Delsarte–Yudin and Cohn–Woo three-point bounds for 60 particles on the sphere S⁵ with the Yukawa repulsion exp(−4r)/r

N = 60 classical particles lie on the unit sphere in ℝ⁶, and r is the chord between two. The energy E sums exp(−4r)/r over all 1770 pairs, and E₀ is its minimum.

Bounds are rounded outwards (lower ones down, upper ones up). The percentages that pairs and triples leave or close come from the printed bounds, and shares of the slack are rounded so that they add up.

Write exp(−4r)/r as f(t), with t = x·y = 1 − r²/2. The zonal polynomials of S⁵ are P₁ = t, P₂ = (6t² − 1)/5, P₃ = (8t³ − 3t)/5, P₄ = (80t⁴ − 48t² + 3)/35, P₅ = (24t⁵ − 20t³ + 3t)/7, P₆ = (112t⁶ − 120t⁴ + 30t² − 1)/21, … By the addition theorem, each structure factor S_k = 1 + (1/30) Σ_pairs P_k(t) is a sum of squares. For h = Σ c_k P_k,
E = 1800 c₀ − 30 h(1) + Σ_pairs (f − h) + 30 Σ_(k≥1) c_k S_k,
so E₀ ≥ 1800 c₀ − 30 h(1) if h ≤ f and c₁, c₂, … ≥ 0.

Where should h touch f? The uniform moments are ⟨t^j⟩ = 0, 1/6, 0, 1/16, 0, 1/32, … If S₁ to S_m vanished, a particle's 59 partners would have Σ t^j = 60⟨t^j⟩ − 1 = −1, 9, −1, 11/4, −1, 7/8, … up to j = m. Rule m, the Gauss or Radau quadrature for these sums, puts w partners at each root t of a polynomial. As f's derivatives are nonnegative, its Hermite interpolant there is an h ≤ f. Each has c_k ≥ 0, and proves E₀ ≥ 30 Σ w f. The last column is the rule's own 1 + Σ w P_(m+1)(t), which no real configuration can make negative. All entries are calculated from the unrounded t and w.
m | polynomial | t (w) | f(t) | lower bound | S_(m+1)
1 | 59t + 1 | −0.017 (59) | 0.002335 | 4.13 | −11
2 | (t + 1)(29t − 4) | −1 (8.03), 4/29 (50.97) | 0.0001677, 0.003987 | 6.13 | −11
3 | 53t² + 5t − 8 | −0.439 (27.22), 0.344 (31.78) | 0.0006667, 0.008945 | 9.07 | −3.0
4 | (t + 1)(32t² − 3t − 4) | −1 (1.77), −0.310 (31.29), 0.404 (25.94) | 0.0001677, 0.0009534, 0.01160 | 9.926 | −2.0
5 | 88t³ + 40t² − 23t − 5 | −0.710 (7.49), −0.183 (29.4), 0.438 (22.11) | 0.0003315, 0.001385, 0.01359 | 10.307 | 1.3
At m = 6, the rule has a root outside (−1, 1). Rule 5 has S₇ = 3.3, S₈ = 0.62, S₉ = −0.64, S₁₀ = 1.3, S₁₁ = 1.4. Imposing S_k ≥ 0 up to k = 20 gives 10.339.

For an explicit h of degree 5, round the nodes to −0.7, −0.7, −0.2, −0.2, 0.45, 0.45 (doubled where h is tangent). Calculated unrounded and shown to 6 decimals, f's divided differences are
order 0: 0.00034, 0.00034, 0.001314, 0.001314, 0.014366, 0.014366
order 1: 0.000837, 0.001949, 0.003941, 0.02008, 0.06785
order 2: 0.002225, 0.003984, 0.024829, 0.073493
order 3: 0.003518, 0.018126, 0.074867
order 4: 0.012703, 0.04934
order 5: 0.031858
h = 0.00034 + 0.000837(t + 0.7) + 0.002225(t + 0.7)² + 0.003518(t + 0.7)²(t + 0.2) + 0.012703(t + 0.7)²(t + 0.2)² + 0.031858(t + 0.7)²(t + 0.2)²(t − 0.45)
= 0.002328 + 0.006873t + 0.014101t² + 0.035304t³ + 0.055712t⁴ + 0.031858t⁵
= 0.00816 + 0.026085 P₁ + 0.039607 P₂ + 0.038658 P₃ + 0.024374 P₄ + 0.009292 P₅.
Here f − h = (t + 0.7)²(t + 0.2)²(t − 0.45)² f⁽⁶⁾(ξ)/720 ≥ 0, h(1) = 0.146176 and E₀ ≥ 10.30.

Could real particles follow rule 5? Call its shells A, B, C. The polynomials ℓ_a = Σ ℓ_ak P_k that are 1 on shell a and 0 on the others are 0.1431 − 0.4219 P₁ + 1.3766 P₂, 0.441 − 0.8306 P₁ − 2.5459 P₂, 0.4158 + 1.2525 P₁ + 1.1693 P₂. Sums of their products would be uniform averages, so a pair in shell c, at t, would carry 60 Σ ℓ_ak ℓ_bk P_k(t)/n_k − ℓ_a(1)δ_bc − ℓ_b(1)δ_ac triangles with the other sides a and b, where n_k = 1, 6, 20 counts harmonics. The table uses the unrounded t and ℓ, and takes each triangle on one of its sides.
ab on c | Gram determinant | count
AA on A | −1.228 | 0.071
AB on A | −0.226 | −0.022
AC on A | 0.242 | 6.44
BB on A | 0.382 | 14.646
BC on A | 0.384 | 14.774
CC on A | −0.16 | 0.898
BB on B | 0.888 | 13.171
BC on B | 0.771 | 11.495
CC on B | 0.513 | 6.854
CC on C | 0.592 | 11.697
The count is negative for AB on A. The count is positive, although a negative determinant forbids the triangle, for AA on A and CC on A.

For three distinct particles x, y, z let u = x·y, v = x·z, p = y·z − uv and q = (1 − u²)(1 − v²). The zonal polynomials of the azimuths about x become Q₀ = 1, Q₁ = p, Q₂ = (5p² − q)/4, Q₃ = (7p³ − 3pq)/4, Q₄ = (21p⁴ − 14p²q + q²)/8, Q₅ = (33p⁵ − 30p³q + 5pq²)/8, … Averaged over triples, M_k[i, j] = 58⟨u^i v^j Q_k⟩ + ⟨u^(i+j) (1 − u²)^k⟩ is positive semidefinite, by the same addition theorem, and the Gram determinant requires q ≥ p². A semidefinite program adds this up to total degree D, and interval arithmetic verifies its bound.
D | moments | nearest shells t (w) with w > 0.06, uncertified | lower bound | seconds
10 | 66 | −0.75 (5.3), −0.39 (9.4), −0.12 (22.8), 0.44 (21.5) | no gain | 0.5
12 | 101 | −0.75 (5.3), −0.4 (8.8), −0.13 (22.8), 0.08 (0.7), 0.44 (21.3) | 10.342 | 2.8
14 | 146 | …, −0.58 (3.5), −0.33 (8.6), −0.12 (21.3), 0.31 (1.3), 0.45 (20.4) | 10.354 | 2.9
16 | 203 | …, −0.39 (7.8), −0.18 (15.6), −0.05 (8.5), 0.34 (2), 0.45 (19.4) | 10.367 | 48

The best of 1000 numerical descents has, numerically, 5 kinds of site (36 + 12 + 6 + 4 + 2), with t from −1 to 0.551. Its verified energy gives 10.367 ≤ E₀ ≤ 10.490. Pairs alone leave 1.4% of the upper bound. Triples close 0% of that at D = 10, 2.0% at D = 12, 9.9% at D = 14 and 18.5% at D = 16, leaving 1.2%.

At D = 16 the gain over pairs (uncertified) falls to 84% without M₀, 32% without M₁, 27% without M₂, 38% without M₃, 75% without M₄ and 76% without M₅. It stays above 95% without q ≥ p². These tests don't cover the other constraints. S₁ to S₉ are 0, 0.00085, 0, 0.0062, 0.00047, 1.6, 2.7, 0.72, 0.045 in the relaxed optimum (where 0 means under 10⁻⁴) and 0, 0.0056, 0, 0.038, 0.0059, 1.9, 1.9, 0.98, 0.26 in the trial. On the trial, the certificate's slack comes from penalized triangles (22%), M₄ (21%), M₅ (19%), M₃ (16%), M₂ (7%), M₀ (7%) and smaller terms (8%). No pair's slack can exceed the gap, so interval bounds on it show that a ground state has every r ≥ 0.34.